A wire network of seven cells at flux 1/4 per square

· 1 · ·
2 1 3 4
5 6 3 7

Equal digits mark the unit squares of one cell, and thin wires follow the cells' outlines. With f = 1/4 flux quanta per square, bound the lowest eigenvalue λ of (−i d/ds − a)², where a is the vector potential along a wire and junctions are Kirchhoff. In a superconductor, λ sets the Little–Parks shift of Tc.

Bounds are rounded outwards (lower ones down, upper ones up). Percentages come from the printed bounds.

From the picture's lower left corner, the junctions are at A(1, 2), B(2, 2), C(3, 2), D(0, 1), E(1, 1), F(2, 1), G(3, 1), H(4, 1), I(1, 0), J(2, 0), K(3, 0). A ring of length P whose flux is δ from an integer costs at least (2πδ/P)². Share out each wire's kinetic energy among rings:

cells enclosed | wires | P | flux | level | share | share×level ≥
1 | AB AE BF EF | 6 | 1/2 | π²/36 | 2/5 | 0.109
2 | AD AE DE | 4 | 1/4 | π²/64 | 1/10 | 0.015
3 | BC BF CG FJ GK JK | 6 | 1/2 | π²/36 | 2/5 | 0.109
4 | CG CH GH | 4 | 1/4 | π²/64 | 2/5 | 0.061
6 | EF EI FJ IJ | 4 | 1/4 | π²/64 | 1/10 | 0.015
7 | GH GK HK | 4 | 1/4 | π²/64 | 2/5 | 0.061
2, 5 | AD AE DI EI | 6 | 1/2 | π²/36 | 2/5 | 0.109
4, 7 | CG CH GK HK | 6 | 1/2 | π²/36 | 1/5 | 0.054
5, 6 | DE DI EF FJ IJ | 6 | 1/2 | π²/36 | 2/5 | 0.109
1, 3, 4, 7 | AB AE BC CH EF FJ HK JK | 12 | 3/2 | π²/144 | 1/10 | 0.006
1, 2, 3, 4, 5, 6, 7 | AB AD BC CH DI HK IJ JK | 14 | 9/4 | π²/784 | 1/5 | 0.002

No wire's shares may exceed 1 in all, and each wire collects share×level from every ring through it. The phase θ is for later.

wire | cells beside it | ℓ | θ = 2πf∫x dy | share used | cost per probability
AB | 1 | 3 | −π/2 | 7/10 | 0.109 + 0.006 + 0.002 = 0.117
AD | 2 | 2 | 0 | 7/10 | 0.015 + 0.109 + 0.002 = 0.126
AE | 1, 2 | 1 | −π/2 | 1 | 0.109 + 0.015 + 0.109 + 0.006 = 0.239
BC | 3 | 1 | 0 | 7/10 | 0.109 + 0.006 + 0.002 = 0.117
BF | 1, 3 | 1 | −π | 4/5 | 0.109 + 0.109 = 0.218
CG | 3, 4 | 1 | −3π/2 | 1 | 0.109 + 0.061 + 0.054 = 0.224
CH | 4 | 2 | −2π | 9/10 | 0.061 + 0.054 + 0.006 + 0.002 = 0.123
DE | 2, 5 | 1 | 0 | 1/2 | 0.015 + 0.109 = 0.124
DI | 5 | 2 | 0 | 1 | 0.109 + 0.109 + 0.002 = 0.220
EF | 1, 6 | 1 | 0 | 1 | 0.109 + 0.015 + 0.109 + 0.006 = 0.239
EI | 5, 6 | 1 | −π/2 | 1/2 | 0.015 + 0.109 = 0.124
FJ | 3, 6 | 1 | −π | 1 | 0.109 + 0.015 + 0.109 + 0.006 = 0.239
GH | 4, 7 | 1 | 0 | 4/5 | 0.061 + 0.061 = 0.122
GK | 3, 7 | 1 | −3π/2 | 1 | 0.109 + 0.061 + 0.054 = 0.224
HK | 7 | 2 | −2π | 9/10 | 0.061 + 0.054 + 0.006 + 0.002 = 0.123
IJ | 6 | 1 | 0 | 7/10 | 0.015 + 0.109 + 0.002 = 0.126
JK | 3 | 1 | 0 | 7/10 | 0.109 + 0.006 + 0.002 = 0.117

The cheapest wire bounds the whole, so λ ≥ 0.117, set by AB, BC and JK. From above, London's trial state has constant modulus. If its phase winds (1, 0, 1, 0, 0, 0, 0) times around the cells, its loop currents 2πj obey Kirchhoff's equations, with lengths as resistances and winding − flux as the source:

6j₁ − j₂ − j₃ − j₆ = 1 − 1/2
−j₁ + 4j₂ − j₅ = −1/4
−j₁ + 6j₃ − j₄ − j₆ − j₇ = 1 − 1/2
−j₃ + 4j₄ − j₇ = −1/4
−j₂ + 4j₅ − j₆ = −1/4
−j₁ − j₃ − j₅ + 4j₆ = −1/4
−j₃ − j₄ + 4j₇ = −1/4

Thus j ≈ (0.07514, −0.06662, 0.06725, −0.06092, −0.09161, −0.04980, −0.06092), and Σj×(right side) ≈ 0.15366. Times 4π², over the total length 23, this gives λ ≤ 0.2638. The windings (0, 0, 1, 0, 0, 0, 0) give the next-lowest value, 0.3423.

Solving on each wire gives an exact count. The levels below k² number Σ⌊kℓ/π⌋ plus the negative pivots of the Hermitian matrix with diagonal Σ cot kℓ and off-diagonals −Σexp(iθ)/sin kℓ.

Here every kℓ is below π, so only the pivots count.

k | pivots, A to K | count
0.4922 | 2.62, 3.44, 3.09, 2.56, 3.24, 3.18, 3.88, 1.24, 2.42, 1.95, 0.0028 | 0
0.4923 | 2.62, 3.44, 3.09, 2.56, 3.24, 3.18, 3.87, 1.24, 2.42, 1.94, −0.0029 | 1

The count gives 0.242260 ≤ λ ≤ 0.242360. The rings reach 48% of that upper bound, and London's exceeds it by 8.8%.

The three methods at this and other fields:

flux f | rings' bound, best shares | λ | London's bound | windings
1/16 | 0.0234 | 0.0396 to 0.0397 | 0.0402 | (0, 0, 0, 0, 0, 0, 0)
1/8 | 0.0655 | 0.139 to 0.140 | 0.161 | (0, 0, 0, 0, 0, 0, 0)
3/16 | 0.0927 | 0.195 to 0.196 | 0.227 | (0, 0, 1, 0, 0, 0, 0)
1/4 | 0.124 | 0.242260 to 0.242360 | 0.264 | (1, 0, 1, 0, 0, 0, 0)
3/8 | 0.0986 | 0.255 to 0.256 | 0.381 | (1, 0, 1, 0, 1, 0, 0)
1/2 | 0.126 | 0.253 to 0.254 | 0.441 | (1, 0, 1, 0, 1, 0, 1)